The monomer–dimer gas on a three-dimensional net with coordination 3, 4 and 5

The infinite net has sites A to E in each cell (r₁,r₂,r₃). The bonds are A–A(0,0,1), A–C, A–D(1,−1,0), B–B(0,0,1), B–D, B–E, B–E(0,−1,0), C–C(0,0,1), C–E, D–D(0,0,1) and their translates, where a bare letter means cell 0. Dimers cover bonds, no two sharing a site, with activity z = 1. Bound the pressure p = lim (ln Z)/N per site.

Bounds are rounded outwards (lower ones down, upper ones up). Gaps and percentages come from the printed numbers.

By Heilmann–Lieb the matching polynomial's roots are real, with squares x ≤ 4(5 − 1) = 16. So p is the mean of g(x) = ½ ln(1 + x), whose derivatives alternate in sign. By Godsil, ⟨xᵏ⟩ counts closed walks of length 2k on the tree of self-avoiding paths.

From A, the paths of 1, 2, … steps number 4, 12, 36, 102, 304, and the closed walks of 2, 4, … steps 4, 4² + 4×3 = 28, 4³ + 2×4×12 + 4×3² + 36 = 232, then 2088 and 19766.
From B, the paths of 1, 2, … steps number 5, 15, 45, 137, 404, and the closed walks of 2, 4, … steps 5, 5² + 2×4 + 3 + 2×2 = 40, 5³ + 2×5×15 + 2×4² + 3² + 2×2² + 45 = 369, then 3652 and 37687.
From C, the paths of 1, 2, … steps number 4, 11, 33, 100, 300, and the closed walks of 2, 4, … steps 4, 4² + 3×3 + 2 = 27, 4³ + 2×4×11 + 3×3² + 2² + 33 = 216, then 1891 and 17542.
From D, the paths of 1, 2, … steps number 4, 13, 41, 116, 340, and the closed walks of 2, 4, … steps 4, 4² + 3×3 + 4 = 29, 4³ + 2×4×13 + 3×3² + 4² + 41 = 252, then 2387 and 23764.
From E, the paths of 1, 2, … steps number 3, 11, 35, 101, 304, and the closed walks of 2, 4, … steps 3, 3² + 2×4 + 3 = 20, 3³ + 2×3×11 + 2×4² + 3² + 35 = 169, then 1590 and 15881.
With three rings of 4 bonds per cell, the mean first departs from that on the tree of all non-reversing paths at k = 4: 11632/5 − 8×3/5 = 11608/5.

For k = 0, 1, …, the moments mₖ = ⟨xᵏ⟩ begin 1, 4, 144/5, 1238/5, 11608/5, 22928, 1172262/5, 12291446/5. The means of (16 − x)xᵏ begin 12, 176/5, 1066/5, 1640, 71088/5, 661978/5.

A Gauss, Radau or Lobatto rule replaces the spectrum by a few weighted nodes with the same moments up to order K, fixing none, one or both ends of x's range as nodes. The others are the roots of a polynomial that is orthogonal under the weight which vanishes at those ends. The rule integrates a Hermite interpolant of g, whose remainder has one sign, so rules with a node at 0 give lower bounds and the others upper bounds.
K = 1: Lobatto gives (3/4) g(0) + (1/4) g(16), so p ≥ 0.354.
   Gauss gives g(4), so p ≤ 0.805.
K = 2: Radau gives (4/9) g(0) + (5/9) g(36/5), so p ≥ 0.584.
   Radau gives (45/49) g(44/15) + (4/49) g(16) ≈ 0.629 + 0.116, so p ≤ 0.745.
K = 3: Lobatto gives 0.3868 g(0) + 0.58448 g(533/88) + 0.02874 g(16) ≈ 0 + 0.5710 + 0.0407, so p ≥ 0.611.
   Gauss, from the roots of 160x² − 1655x + 2012, gives 0.65564 g(1.4071) + 0.3444 g(8.937) ≈ 0.2880 + 0.3954, so p ≤ 0.684.
K = 4: Radau, from the roots of 1006x² − 13472x + 34727, gives 0.2825 g(0) + 0.4839 g(3.484) + 0.2336 g(9.907) ≈ 0 + 0.363 + 0.279, so p ≥ 0.642.
   Radau, from the roots of 8246x² − 76096x + 76711, gives 0.60026 g(1.1519) + 0.389626 g(8.07638) + 0.010114 g(16) ≈ 0.23000 + 0.42969 + 0.01433, so p ≤ 0.675.
K = 5: Lobatto, from the roots of 76711x² − 942572x + 2134952, gives 0.2575 g(0) + 0.46431 g(2.9951) + 0.2746 g(9.292) + 0.003618 g(16) ≈ 0 + 0.3216 + 0.3201 + 0.0051, so p ≥ 0.646.
   Gauss, from the roots of 5451x³ − 90112x² + 365192x − 215210, gives 0.47234 g(0.7076) + 0.36143 g(5.3045) + 0.16623 g(10.52) ≈ 0.1264 + 0.3327 + 0.2031, so p ≤ 0.663.
K = 6: Radau, from the roots of 107605x³ − 2109806x² + 11641112x − 15672957, gives 0.20595 g(0) + 0.39032 g(1.9931) + 0.28061 g(6.6892) + 0.12312 g(10.925) ≈ 0 + 0.21396 + 0.28620 + 0.15258, so p ≥ 0.6527.
   Radau, from the roots of 2443243x³ − 37677130x² + 138651720x − 71224579, gives 0.4401 g(0.6112) + 0.35905 g(4.7338) + 0.19956 g(10.076) + 0.001286 g(16) ≈ 0.10496 + 0.31352 + 0.23995 + 0.00182, so p ≤ 0.6603.

Gaps are relative to the last row's midpoint, p ≈ 0.656, and some odd K are skipped.
K | p ≥ | p ≤ | gap/p
6 | 0.6527 | 0.6603 | 1.2%
7 | 0.6537 | 0.6576 | 0.59%
8 | 0.6551 | 0.6571 | 0.30%
10 | 0.65574 | 0.65626 | 0.079%
12 | 0.65590 | 0.65605 | 0.023%
14 | 0.655949 | 0.655989 | 0.0061%
15 | 0.655954 | 0.655975 | 0.0032%
These rules and 15 exact moments took 4 s. The Mayer series begins 2 − 36/5 + 619/15 − 1451/5 ≈ −254.1, with growing terms. Over a range of z, K = 8 gives:
z | p ≥ | p ≤
1/4 | 0.297935 | 0.297952
1/2 | 0.45642 | 0.45668
1 | 0.6551 | 0.6571
2 | 0.8873 | 0.8958
4 | 1.143 | 1.169
10 | 1.505 | 1.569

The covered share of the sites is ρ = ⟨zx/(1 + zx)⟩. Its derivatives in x alternate too, and the rules without the top node are Padé approximants. These are the first few.
ρ ≤ 4z/(1 + 4z) = 0.8000
ρ ≥ 20z/(5 + 36z) ≥ 0.4878
ρ ≤ (640z + 2012z²)/(160 + 1655z + 2012z²) ≤ 0.6930
ρ ≥ (20120z + 124576z²)/(5030 + 67360z + 173635z²) ≥ 0.5881
ρ ≤ (109020z + 1017296z² + 1076050z³)/(27255 + 450560z + 1825960z² + 1076050z³) ≤ 0.6517
K = 15 gives 0.62992 ≤ ρ ≤ 0.63011. The Bethe approximation, which ignores rings, gives p ≈ 0.65526, and that lies 0.11% of p below the lower bound.